Adsorbed layer on the stuffed honeycomb lattice, with V₁, V₁′, V₂, W, ε_A and ε_B

The infinite stuffed honeycomb lattice consists of the integer points (x, y), of type A where x − y is divisible by 3 and B elsewhere, with metric R² = x² + xy + y². Each site has an occupation n = 0 or 1, and H = Σ V nᵢnⱼ + Σ W nᵢnⱼnₖ, counting each pair once, with couplings labelled by symmetry class. A particle also costs ε_A on type A and ε_B on type B. The particles model adatoms on the top (A) and hollow (B) sites of a close-packed layer, ignoring any lower symmetry of the substrate. W acts on every image of the triangle (−1,0), (0,0), (0,1) (2 per site).

class | R² | example | pairs per site
1 | 1 | (0,0) to (1,0), A–B | 2
1′ | 1 | (1,0) to (0,1), B–B | 1
2 | 3 | (2,0) to (0,1), B–B | 2

Bound the least energy per site E₀ at each coverage θ from 0 to 1, for (V₁, V₁′, V₂, W, ε_A, ε_B) = (−3, 1, 1, 1, 0, 0), (8, 8, 3, 1, 0, 8), (4, 1, 2, 1, 0, 2), (4, 1, 2, −1, 3, 0) and (6, 1, 2, −1, 0, 5).

With spatial averages θ = ⟨n⟩, P = ⟨nᵢnⱼ⟩ and T = ⟨nᵢnⱼnₖ⟩, the energy per site is E = 2V₁P₁ + V₁′P₁′ + 2V₂P₂ + 2WT + (1/3)ε_A θ_A + (2/3)ε_B θ_B. An inequality that holds in every state of a small cluster can be averaged over all the cluster's symmetry images. That makes it a linear constraint on these moments in any configuration, periodic or not. Below, a, b, c, … are the values on a cluster's sites, in order, and brackets give the classes of their pairs. Coexisting domains of two structures attain the chord between their points (θ, E). Kanamori's method proves a chord to be E₀ by writing E minus the chord as a sum of nonnegative terms. Overall θ = (θ_A + 2θ_B)/3.

For (−3, 1, 1, 1, 0, 0), E = −6P₁ + P₁′ + 2P₂ + 2T. A search of periodic cells suggests these structures, with moments (θ_A, θ_B, P₁, P₁′, P₂, T):
I: the empty lattice; (0, 0, 0, 0, 0, 0); θ = 0, E = 0
II: particles only at (0,0), (3,0), (0,1), (1,1), (2,1), with periods (2,2), (−2,4) (12-site 2×2 cell); (3/4, 1/4, 1/4, 0, 0, 0); θ = 5/12, E = −3/2
III: vacancies only at (1,0), (0,1), (0,2), (1,2), with periods (3,0), (0,3) (9-site √3×√3 cell); (1, 1/3, 1/3, 1/9, 0, 0); θ = 5/9, E = −17/9
IV: vacancies only where x − y ≡ 1, 5 mod 6 (6-site cell); (1, 1/2, 1/2, 1/6, 1/6, 1/6); θ = 2/3, E = −13/6
V: vacancies only at (0,1), (0,2), with periods (3,0), (0,3) (9-site √3×√3 cell); (1, 2/3, 2/3, 4/9, 1/3, 1/3); θ = 7/9, E = −20/9
VI: vacancies only at (0,1), (2,1), with periods (2,2), (−2,4) (12-site 2×2 cell); (1, 3/4, 3/4, 1/2, 1/2, 1/2); θ = 5/6, E = −2
VII: the full lattice; (1, 1, 1, 1, 1, 1); θ = 1, E = −1

On the triangle a (−1,0), b (0,0), c (0,1) [types BAB; ac in class 2; abc in T], L₁ = ⟨ac(1−b)⟩ = P₂ − T ≥ 0.
On the triangle a (−1,0), b (0,0), c (0,1) [types BAB; ab, bc in class 1; ac in 2; abc in T], ⟨a(1−b)(1−c) + c(1−a)(1−b)⟩ = 2θ_B − 2P₁ − 2P₂ + 2T, so L₂ = θ_B − P₁ − P₂ + T ≥ 0.
On the centred triangle a (1,−1), b (−1,0), c (0,0), d (0,1) [types BBAB; ac, bc, cd in 1; ab, ad, bd in 2], the integer N = a+b−c+d has ⟨N⟩ = −θ_A + 3θ_B and ⟨N²⟩ = θ_A + 3θ_B − 6P₁ + 6P₂, so N(N−1) ≥ 0 gives L₃ = θ_A − 3P₁ + 3P₂ ≥ 0.
Chord I–II is exact, as E + (18/5)θ = (2/5)L₁ + (12/5)L₂ + (6/5)L₃ + P₁′ + (2/5)P₂ ≥ 0.
On the centred triangle a (1,−1), b (1,0), c (2,0), d (0,1) [types BBBB; ab, bc, bd in 1′; ac, ad, cd in 2], N = a+b+c+d has ⟨N⟩ = 4θ_B and ⟨N²⟩ = 4θ_B + 6P₁′ + 6P₂, so (N−1)(N−2) ≥ 0 gives L₄ = 1 − 4θ_B + 3P₁′ + 3P₂ ≥ 0.
Chord II–III is exact, as E − (−(14/5)θ − 1/3) = (6/5)L₁ + (16/5)L₂ + (14/15)L₃ + (1/3)L₄ + (1/5)P₂ ≥ 0.
Chord III–IV is exact, as E − (−(5/2)θ − 1/2) = L₁ + 3L₂ + L₃ + (1/3)L₄ + (1/6)(1 − θ_A) ≥ 0.
On the sites of L₄, N = a+b+c+d has ⟨N⟩ = 4θ_B and ⟨N²⟩ = 4θ_B + 6P₁′ + 6P₂, so (N−2)(N−3) ≥ 0 gives L₅ = 3 − 8θ_B + 3P₁′ + 3P₂ ≥ 0.
Chord IV–V is exact, as E − (−(1/2)θ − 11/6) = L₁ + 3L₂ + L₃ + (1/3)L₅ + (5/6)(1 − θ_A) ≥ 0.
On (2,0), (0,1) [types BB; in class 2], L₆ = ⟨(1−a)(1−b)⟩ = 1 − 2θ_B + P₂ ≥ 0.
Chord V–VI is exact, as E − (4θ − 16/3) = 4L₁ + 6L₂ + (1/3)L₅ + 3L₆ + (4/3)(1 − θ_A) ≥ 0.
On (1,0), (0,1) [types BB; in class 1′], L₇ = ⟨(1−a)(1−b)⟩ = 1 − 2θ_B + P₁′ ≥ 0.
Chord VI–VII is exact, as E − (6θ − 7) = 4L₁ + 6L₂ + 4L₆ + L₇ + 2(1 − θ_A) ≥ 0.

So at chemical potential μ the ground state has θ = 5/12 for −18/5 < μ < −14/5, θ = 5/9 for −14/5 < μ < −5/2, θ = 2/3 for −5/2 < μ < −1/2, θ = 7/9 for −1/2 < μ < 4 and θ = 5/6 for 4 < μ < 6. A linear program at fixed θ also bounds E₀, starting from the range that the one-site moments leave each term alone (Fréchet's inequalities). The table gives its bound at the θ of II, III, IV, V and VI as larger clusters are admitted, and the worst gap there, relative to the 77/54 by which IV beats a random arrangement with the same θ, which has E = −20/27.

θ | 5/12 | 5/9 | 2/3 | 7/9 | 5/6 | gap
each term alone (Fréchet) | −5/2 | −3 | −3 | −7/3 | −2 | 78%
plus L on ≤ 3 sites | −5/2 | −3 | −3 | −7/3 | −2 | 78%
plus L on ≤ 4 sites | −3/2 | −17/9 | −13/6 | −20/9 | −2 | 0

For (8, 8, 3, 1, 0, 8), E = (16/3)θ_B + 16P₁ + 8P₁′ + 6P₂ + 2T. The candidates are:
I: θ = 0, E = 0
VIII: particles on type A and vacancies on type B; (1, 0, 0, 0, 0, 0); θ = 1/3, E = 0
IX: particles only at (0,0), (3,0), (0,1), (1,1), (2,1), (0,3), with periods (2,2), (−2,4) (12-site 2×2 cell); (1, 1/4, 1/4, 0, 0, 0); θ = 1/2, E = 16/3
IV: θ = 2/3, E = 40/3
VI: θ = 5/6, E = 24
VII: θ = 1, E = 112/3

Chord I–VIII is exact, as E = (16/3)θ_B + 16P₁ + 8P₁′ + 6P₂ + 2T ≥ 0.
On (0,0), (1,0), (0,1) [types ABB; ab, ac in 1; bc in 1′], (a+b+c−1)(a+b+c−2) ≥ 0 gives L₈ = 1 − θ_A − 2θ_B + 2P₁ + P₁′ ≥ 0.
Chord VIII–IX is exact, as E − (32θ − 32/3) = 8L₈ + (8/3)(1 − θ_A) + 6P₂ + 2T ≥ 0.
On (0,0), (1,0) [types AB; in class 1], L₉ = ⟨(1−a)(1−b)⟩ = 1 − θ_A − θ_B + P₁ ≥ 0.
On a (1,−1), b (0,0), c (1,0), d (2,0), e (0,1) [types BABBB], add these lines, whose means follow the arrows:
  −b → −θ_A
  −(a + d + e) − 2c → −5θ_B
  bc → P₁
  ac + cd + ce → 3P₁′
  ad + de → 2P₂
  abe → T
Over 2⁵ states the least sum is −2, so L₁₀ = 2 − θ_A − 5θ_B + P₁ + 3P₁′ + 2P₂ + T ≥ 0.
Chord IX–IV is exact, as E − (48θ − 56/3) = (2/3)L₄ + 14L₉ + 2L₁₀ ≥ 0.
Chord IV–VI is exact, as E − (64θ − 88/3) = 2L₂ + (8/3)L₅ + 18L₉ + (10/3)(1 − θ_A) ≥ 0.
Chord VI–VII is exact, as E − (80θ − 128/3) = 2L₂ + 8L₆ + 8L₇ + 18L₉ + (26/3)(1 − θ_A) ≥ 0.
So θ = 1/3 for 0 < μ < 32, θ = 1/2 for 32 < μ < 48, θ = 2/3 for 48 < μ < 64 and θ = 5/6 for 64 < μ < 80.

For (4, 1, 2, 1, 0, 2), E = (4/3)θ_B + 8P₁ + P₁′ + 4P₂ + 2T. The candidates are:
I: θ = 0, E = 0
VIII: θ = 1/3, E = 0
IX: θ = 1/2, E = 7/3
III: θ = 5/9, E = 29/9
IV: θ = 2/3, E = 35/6
V: θ = 7/9, E = 26/3
VI: θ = 5/6, E = 21/2
VII: θ = 1, E = 49/3

Chord I–VIII is exact, as E = (4/3)θ_B + 8P₁ + P₁′ + 4P₂ + 2T ≥ 0.
On (−1,0), (0,0), (0,1) [types BAB; ab, bc in 1; ac in 2], (a+b+c−1)(a+b+c−2) ≥ 0 gives L₁₁ = 1 − θ_A − 2θ_B + 2P₁ + P₂ ≥ 0.
Chord VIII–IX is exact, as E − (14θ − 14/3) = (4/3)L₉ + (10/3)L₁₁ + P₁′ + (2/3)P₂ + 2T ≥ 0.
Chord IX–III is exact, as E − (16θ − 17/3) = (1/3)L₄ + (8/3)L₉ + (8/3)L₁₁ + (1/3)P₂ + 2T ≥ 0.
On the sites of L₃, N = a+b+c+d has ⟨N⟩ = θ_A + 3θ_B and ⟨N²⟩ = θ_A + 3θ_B + 6P₁ + 6P₂, so (N−2)(N−3) ≥ 0 gives L₁₂ = 3 − 2θ_A − 6θ_B + 3P₁ + 3P₂ ≥ 0.
On a (1,−1), b (0,0), c (1,0), d (2,0), e (0,1), f (1,1) [types BABBBA], add:
  −(b + f) → −2θ_A
  −(a + d + e) − 3c → −6θ_B
  bc + cf → 2P₁
  ac + cd + ce → 3P₁′
  ad → P₂
  abe + def → 2T
Over 2⁶ states the least sum is −3, so L₁₃ = 3 − 2θ_A − 6θ_B + 2P₁ + 3P₁′ + P₂ + 2T ≥ 0.
Chord III–IV is exact, as E − ((47/2)θ − 59/6) = (4/3)L₂ + (11/3)L₉ + (5/3)L₁₂ + (1/3)L₁₃ + (1/6)(1 − θ_A) ≥ 0.
Chord IV–V is exact, as E − ((51/2)θ − 67/6) = 2L₂ + (1/18)L₃ + (1/3)L₅ + (16/3)L₉ + (29/18)L₁₂ ≥ 0.
Chord V–VI is exact, as E − (33θ − 17) = 2L₂ + (1/3)L₅ + 5L₆ + 10L₉ + (1 − θ_A) ≥ 0.
Chord VI–VII is exact, as E − (35θ − 56/3) = 2L₂ + 6L₆ + L₇ + 10L₉ + (5/3)(1 − θ_A) ≥ 0.
So θ = 1/3 for 0 < μ < 14, θ = 1/2 for 14 < μ < 16, θ = 5/9 for 16 < μ < 47/2, θ = 2/3 for 47/2 < μ < 51/2, θ = 7/9 for 51/2 < μ < 33 and θ = 5/6 for 33 < μ < 35.

For (4, 1, 2, −1, 3, 0), E = θ_A + 8P₁ + P₁′ + 4P₂ − 2T. The candidates are:
I: θ = 0, E = 0
X: particles only where 4x − y ≡ 1, 11 mod 12 (12-site cell); (0, 1/4, 0, 0, 0, 0); θ = 1/6, E = 0
XI: particles only at (1,0), (0,1), with periods (3,0), (0,3) (9-site √3×√3 cell); (0, 1/3, 0, 1/9, 0, 0); θ = 2/9, E = 1/9
XII: particles only at (0,0), (2,0), (0,2), with periods (2,2), (−2,4) (12-site 2×2 cell); (1/4, 1/4, 0, 0, 0, 0); θ = 1/4, E = 1/4
XIII: particles only where x − y ≡ 1, 5 mod 6 (6-site cell); (0, 1/2, 0, 1/6, 1/6, 0); θ = 1/3, E = 5/6
XIV: particles only at (1,0), (0,1), (0,2), (1,2), with periods (3,0), (0,3) (9-site √3×√3 cell); (0, 2/3, 0, 4/9, 1/3, 0); θ = 4/9, E = 16/9
XV: particles only at (1,0), (0,1), (2,1), (3,1), (1,2), (1,3), with periods (2,2), (−2,4) (12-site 2×2 cell); (0, 3/4, 0, 1/2, 1/2, 0); θ = 1/2, E = 5/2
XVI: vacancies on type A and particles on type B; (0, 1, 0, 1, 1, 0); θ = 2/3, E = 5
VII: θ = 1, E = 12

Chord I–X is exact, as E = 2L₁ + θ_A + 8P₁ + P₁′ + 2P₂ ≥ 0.
Chord X–XI is exact, as E − (2θ − 1/3) = 2L₁ + (1/3)L₄ + (1/3)θ_A + 8P₁ + P₂ ≥ 0.
On (−1,0), (0,0), (0,1) [types BAB; ab, bc in class 1; abc in T], ⟨ab(1−c) + bc(1−a)⟩ = 2P₁ − 2T, so L₁₄ = P₁ − T ≥ 0.
On the sites of L₃, N = a+b+c+d has ⟨N⟩ = θ_A + 3θ_B and ⟨N²⟩ = θ_A + 3θ_B + 6P₁ + 6P₂, so (N−1)(N−2) ≥ 0 gives L₁₅ = 1 − θ_A − 3θ_B + 3P₁ + 3P₂ ≥ 0.
Chord XI–XII is exact, as E − (5θ − 1) = L₁ + (1/3)L₄ + L₁₄ + (2/3)L₁₅ + 5P₁ ≥ 0.
On the rhombus a (0,0), b (1,0), c (−1,1), d (0,1) [types ABBB; ab, ac, ad in 1; bd, cd in 1′; bc in 2], N = a+b+c+d has ⟨N⟩ = θ_A + 3θ_B and ⟨N²⟩ = θ_A + 3θ_B + 6P₁ + 4P₁′ + 2P₂, so (N−1)(N−2) ≥ 0 gives L₁₆ = 1 − θ_A − 3θ_B + 3P₁ + 2P₁′ + P₂ ≥ 0.
Chord XII–XIII is exact, as E − (7θ − 3/2) = (1/6)L₄ + 2L₁₄ + (13/12)L₁₅ + (1/4)L₁₆ + 2P₁ ≥ 0.
On the centred hexagon a (1,−1), b (2,−1), c (0,0), d (1,0), e (2,0), f (0,1), g (1,1) [types BAABBBA], add:
  −(b + c + g) → −3θ_A
  −2(a + d + e + f) → −8θ_B
  ab + ac + bd + be + cd + cf + dg + eg + fg → 9P₁
  ad + de + df → 3P₁′
  ae + af + ef → 3P₂
  −(abe + acf + efg) → −3T
Over 2⁷ states the least sum is −3, so L₁₇ = 3 − 3θ_A − 8θ_B + 9P₁ + 3P₁′ + 3P₂ − 3T ≥ 0.
Chord XIII–XIV is exact, as E − ((17/2)θ − 2) = (1/18)L₅ + (7/6)L₁₄ + L₁₅ + (5/18)L₁₇ + (4/3)P₁ ≥ 0.
Chord XIV–XV is exact, as E − (13θ − 4) = L₁₁ + (2/3)L₁₂ + L₁₄ + (1/3)L₁₇ ≥ 0.
On the sites of L₂, L₁₈ = ⟨(1−a)(1−b)(1−c)⟩ = 1 − θ_A − 2θ_B + 2P₁ + P₂ − T ≥ 0.
Chord XV–XVI is exact, as E − (15θ − 5) = L₆ + L₈ + 3L₁₈ + T ≥ 0.
Chord XVI–VII is exact, as E − (21θ − 9) = 2L₆ + L₇ + 4L₉ + 2L₁₈ ≥ 0.
So θ = 1/6 for 0 < μ < 2, θ = 2/9 for 2 < μ < 5, θ = 1/4 for 5 < μ < 7, θ = 1/3 for 7 < μ < 17/2, θ = 4/9 for 17/2 < μ < 13, θ = 1/2 for 13 < μ < 15 and θ = 2/3 for 15 < μ < 21. At θ = 4/9 the linear program's bound, with Fréchet's inequalities always kept, drops from 16/9 to 7/4 without L₁₇. No other single L matters there.

For (6, 1, 2, −1, 0, 5), E = (10/3)θ_B + 12P₁ + P₁′ + 4P₂ − 2T. The candidates are:
I: θ = 0, E = 0
VIII: θ = 1/3, E = 0
IX: θ = 1/2, E = 23/6
III: θ = 5/9, E = 47/9
IV: θ = 2/3, E = 49/6
XVII: vacancies only at (0,0), (2,0), (0,2), with periods (2,2), (−2,4) (12-site 2×2 cell); (3/4, 3/4, 1/2, 1/2, 1/2, 1/4); θ = 3/4, E = 21/2
VI: θ = 5/6, E = 13
VII: θ = 1, E = 55/3

Chord I–VIII is exact, as E = 2L₁ + (10/3)θ_B + 12P₁ + P₁′ + 2P₂ ≥ 0.
Chord VIII–IX is exact, as E − (23θ − 23/3) = L₈ + 4L₉ + (2/3)L₁₅ + 2L₁₈ ≥ 0.
Chord IX–III is exact, as E − (25θ − 26/3) = 4L₉ + (1/3)L₁₃ + (11/3)L₁₈ + T ≥ 0.
On the sites of L₁₇, add:
  −(b + c + g) → −3θ_A
  −(a + e + f) − 4d → −7θ_B
  bd + cd + dg → 3P₁
  ad + de + df → 3P₁′
  abe + acf + efg → 3T
Over 2⁷ states the least sum is −4, so L₁₉ = 4 − 3θ_A − 7θ_B + 3P₁ + 3P₁′ + 3T ≥ 0.
Chord III–IV is exact, as E − ((53/2)θ − 19/2) = (1/18)L₃ + (13/3)L₉ + (5/18)L₁₂ + 3L₁₈ + (1/3)L₁₉ ≥ 0.
On the sites of L₁₆, N = a+b+c+d has ⟨N⟩ = θ_A + 3θ_B and ⟨N²⟩ = θ_A + 3θ_B + 6P₁ + 4P₁′ + 2P₂, so (N−2)(N−3) ≥ 0 gives L₂₀ = 3 − 2θ_A − 6θ_B + 3P₁ + 2P₁′ + P₂ ≥ 0.
Chord IV–XVII is exact, as E − (28θ − 21/2) = (1/6)L₅ + 6L₉ + (5/12)L₁₂ + 2L₁₈ + (1/4)L₂₀ ≥ 0.
Chord XVII–VI is exact, as E − (30θ − 12) = (1/3)L₅ + L₆ + 8L₉ + 2L₁₈ ≥ 0.
Chord VI–VII is exact, as E − (32θ − 41/3) = (2/3)L₁ + 2L₆ + L₇ + (28/3)L₉ + (4/3)L₁₈ ≥ 0.
So θ = 1/3 for 0 < μ < 23, θ = 1/2 for 23 < μ < 25, θ = 5/9 for 25 < μ < 53/2, θ = 2/3 for 53/2 < μ < 28, θ = 3/4 for 28 < μ < 30 and θ = 5/6 for 30 < μ < 32.

The searches whose results were kept took 1 s.